Positive operators on three qubits: is (A + B)² ≥ A²?

X, Y, Z are Pauli matrices, and a string is a product of them. Show that A and B are nonnegative, and decide whether (A + B)² ≥ A², as it would be for numbers.
  (a) A = 8 − 2Z₂ − 4Z₂X₃ − 3X₂Z₃; B = 8 − 3X₃ − 4X₁X₃ − Y₂Y₃
  (b) A = 8 − 4Z₂ − 3Z₂X₃ − X₂Z₃; B = 7 − 3X₃ − 2X₁X₃ + 4Y₂Y₃
  (c) A = 9 − 2Z₂ + 4Z₂X₃ − 4X₂Z₃; B = 5 + X₃ + 3X₁X₃ − Y₂Y₃
  (d) A = 6 − 4Z₂ + Z₂X₃ + X₂Z₃; B = 6 + X₃ − 3X₁X₃ + 4Y₂Y₃

Bounds are rounded outwards (lower ones down, upper ones up).

(a) A sum Σ aP of mutually anticommuting strings squares to Σ a², so it is at least −√(Σ a²). Splitting the terms into such groups,
  −2Z₂ − 3X₂Z₃ ≥ −√(4 + 9) = −√13
  −4Z₂X₃ ≥ −4
and A ≥ 4 − √13 ≥ 0.39. Likewise
  −4X₁X₃ − Y₂Y₃ ≥ −√(16 + 1) = −√17
  −3X₃ ≥ −3
and B ≥ 5 − √17 ≥ 0.87. If A and B commuted, that would settle it. But AB − BA = 14iX₂Y₃ + 24iX₁X₂Y₃.

Anticommuting pairs drop out of the symmetric product: AB + BA = 128 − 46Z₂X₃ + 16X₁Z₂X₃ − 8Z₂ + 32X₁Z₂ − 40X₂Z₃ − 48X₃ − 64X₁X₃ − 16Y₂Y₃, and B² = 90 + 24X₁ − 48X₃ − 64X₁X₃ − 16Y₂Y₃. The question is whether M = (A + B)² − A² = AB + BA + B² = 218 + 2H is nonnegative, where H = −23Z₂X₃ + 8X₁Z₂X₃ − 4Z₂ + 16X₁Z₂ − 20X₂Z₃ − 48X₃ − 64X₁X₃ − 16Y₂Y₃ + 12X₁.

Take the state (unnormalized, with Z = 1 on ↑):
  6|↑↑↑⟩ + 6|↑↑↓⟩ + |↑↓↑⟩ − |↑↓↓⟩ + 6|↓↑↑⟩ + 6|↓↑↓⟩ + |↓↓↑⟩ − |↓↓↓⟩ on sites 1, 2 and 3, with ⟨X₁⟩ = ⟨Z₂X₃⟩ = ⟨X₁Z₂X₃⟩ = 1, ⟨Z₂⟩ = ⟨X₃⟩ = ⟨X₁Z₂⟩ = ⟨X₁X₃⟩ = 35/37, ⟨X₂Z₃⟩ = ⟨Y₂Y₃⟩ = 12/37
This gives ⟨H⟩ = −23 + 8 − 4·(35/37) + 16·(35/37) − 20·(12/37) − 48·(35/37) − 64·(35/37) − 16·(12/37) + 12 = −4043/37 ≤ −109.2702. Then ⟨M⟩ = 218 + 2·(−4043/37) = −20/37 ≤ −0.5405, so the inequality is false. M's least eigenvalue (uncertified) is about −0.565.

(b) Grouping the terms,
  −4Z₂ − X₂Z₃ ≥ −√(16 + 1) = −√17
  −3Z₂X₃ ≥ −3
and A ≥ 5 − √17 ≥ 0.87. Likewise
  −3X₃ + 4Y₂Y₃ ≥ −√(9 + 16) = −5
  −2X₁X₃ ≥ −2
and B ≥ 0. But AB − BA = 38iX₂Y₃ + 4iX₁X₂Y₃.

Now AB + BA = 112 − 26Z₂X₃ + 16X₁Z₂X₃ − 38Z₂ + 12X₁Z₂ − 38X₂Z₃ − 48X₃ − 32X₁X₃ + 64Y₂Y₃, and B² = 78 + 12X₁ − 42X₃ − 28X₁X₃ + 56Y₂Y₃. The question is whether M = AB + BA + B² = 190 + 2H is nonnegative, where H = −13Z₂X₃ + 8X₁Z₂X₃ − 19Z₂ + 6X₁Z₂ − 19X₂Z₃ − 45X₃ − 30X₁X₃ + 60Y₂Y₃ + 6X₁.

Take these blocks side by side:
  |↑⟩ + |↓⟩ on site 1, with ⟨X₁⟩ = 1
  4|↑↑⟩ + 4|↑↓⟩ − |↓↑⟩ + |↓↓⟩ on sites 2 and 3, with ⟨Z₂⟩ = ⟨X₃⟩ = 15/17, ⟨X₂Z₃⟩ = ⟨Y₂Y₃⟩ = −8/17, ⟨Z₂X₃⟩ = 1
A term's mean is the product of its parts' means in the blocks. This gives ⟨H⟩ = −13 + 8 − 19·(15/17) + 6·(15/17) − 19·(−8/17) − 45·(15/17) − 30·(15/17) + 60·(−8/17) + 6 = −1631/17 ≤ −95.9411. Then ⟨M⟩ = 190 + 2·(−1631/17) = −32/17 ≤ −1.8823, so the inequality is false. M's least eigenvalue is about −2.165.

(c) Grouping the terms,
  −2Z₂ − 4X₂Z₃ ≥ −√(4 + 16) = −2√5
  4Z₂X₃ ≥ −4
and A ≥ 5 − 2√5 ≥ 0.52. Likewise
  3X₁X₃ − Y₂Y₃ ≥ −√(9 + 1) = −√10
  X₃ ≥ −1
and B ≥ 4 − √10 ≥ 0.83. But AB − BA = −12iX₂Y₃ − 24iX₁X₂Y₃.

Now AB + BA = 90 + 44Z₂X₃ − 12X₁Z₂X₃ − 12Z₂ + 24X₁Z₂ − 48X₂Z₃ + 18X₃ + 54X₁X₃ − 18Y₂Y₃, and B² = 36 + 6X₁ + 10X₃ + 30X₁X₃ − 10Y₂Y₃. The question is whether M = AB + BA + B² = 126 + 2H is nonnegative, where H = 22Z₂X₃ − 6X₁Z₂X₃ − 6Z₂ + 12X₁Z₂ − 24X₂Z₃ + 14X₃ + 42X₁X₃ − 14Y₂Y₃ + 3X₁.

Take the state:
  7|↑↑↑⟩ − 7|↑↑↓⟩ + |↑↓↑⟩ + |↑↓↓⟩ + 7|↓↑↑⟩ − 7|↓↑↓⟩ + |↓↓↑⟩ + |↓↓↓⟩ on sites 1, 2 and 3, with ⟨X₁⟩ = 1, ⟨Z₂⟩ = ⟨X₁Z₂⟩ = 24/25, ⟨X₃⟩ = ⟨X₁X₃⟩ = −24/25, ⟨X₂Z₃⟩ = 7/25, ⟨Y₂Y₃⟩ = −7/25, ⟨Z₂X₃⟩ = ⟨X₁Z₂X₃⟩ = −1
This gives ⟨H⟩ = 22·(−1) − 6·(−1) − 6·(24/25) + 12·(24/25) − 24·(7/25) + 14·(−24/25) + 42·(−24/25) − 14·(−7/25) + 3 = −319/5 = −63.8. Then ⟨M⟩ = 126 + 2·(−63.8) = −1.6, so the inequality is false. M's least eigenvalue is about −1.980.

(d) Grouping the terms,
  −4Z₂ + X₂Z₃ ≥ −√(16 + 1) = −√17
  Z₂X₃ ≥ −1
and A ≥ 5 − √17 ≥ 0.87. Likewise
  −3X₁X₃ + 4Y₂Y₃ ≥ −√(9 + 16) = −5
  X₃ ≥ −1
and B ≥ 0. But AB − BA = 34iX₂Y₃ − 6iX₁X₂Y₃.

Now AB + BA = 72 + 12Z₂X₃ + 24X₁Z₂X₃ − 46Z₂ − 6X₁Z₂ + 20X₂Z₃ + 12X₃ − 36X₁X₃ + 48Y₂Y₃, and B² = 62 − 6X₁ + 12X₃ − 36X₁X₃ + 48Y₂Y₃. The question is whether M = AB + BA + B² = 134 + 2H is nonnegative, where H = 6Z₂X₃ + 12X₁Z₂X₃ − 23Z₂ − 3X₁Z₂ + 10X₂Z₃ + 12X₃ − 36X₁X₃ + 48Y₂Y₃ − 3X₁.

Take the state:
  4|↑↑↑⟩ − 4|↑↑↓⟩ + |↑↓↑⟩ + |↑↓↓⟩ − 4|↓↑↑⟩ + 4|↓↑↓⟩ − |↓↓↑⟩ − |↓↓↓⟩ on sites 1, 2 and 3, with ⟨X₁⟩ = ⟨Z₂X₃⟩ = −1, ⟨Z₂⟩ = ⟨X₁X₃⟩ = 15/17, ⟨X₃⟩ = ⟨X₁Z₂⟩ = −15/17, ⟨X₂Z₃⟩ = 8/17, ⟨Y₂Y₃⟩ = −8/17, ⟨X₁Z₂X₃⟩ = 1
This gives ⟨H⟩ = 6·(−1) + 12 − 23·(15/17) − 3·(−15/17) + 10·(8/17) + 12·(−15/17) − 36·(15/17) + 48·(−8/17) − 3·(−1) = −1171/17 ≤ −68.8823. Then ⟨M⟩ = 134 + 2·(−1171/17) = −64/17 ≤ −3.7647, so the inequality is false. M's least eigenvalue is about −3.795.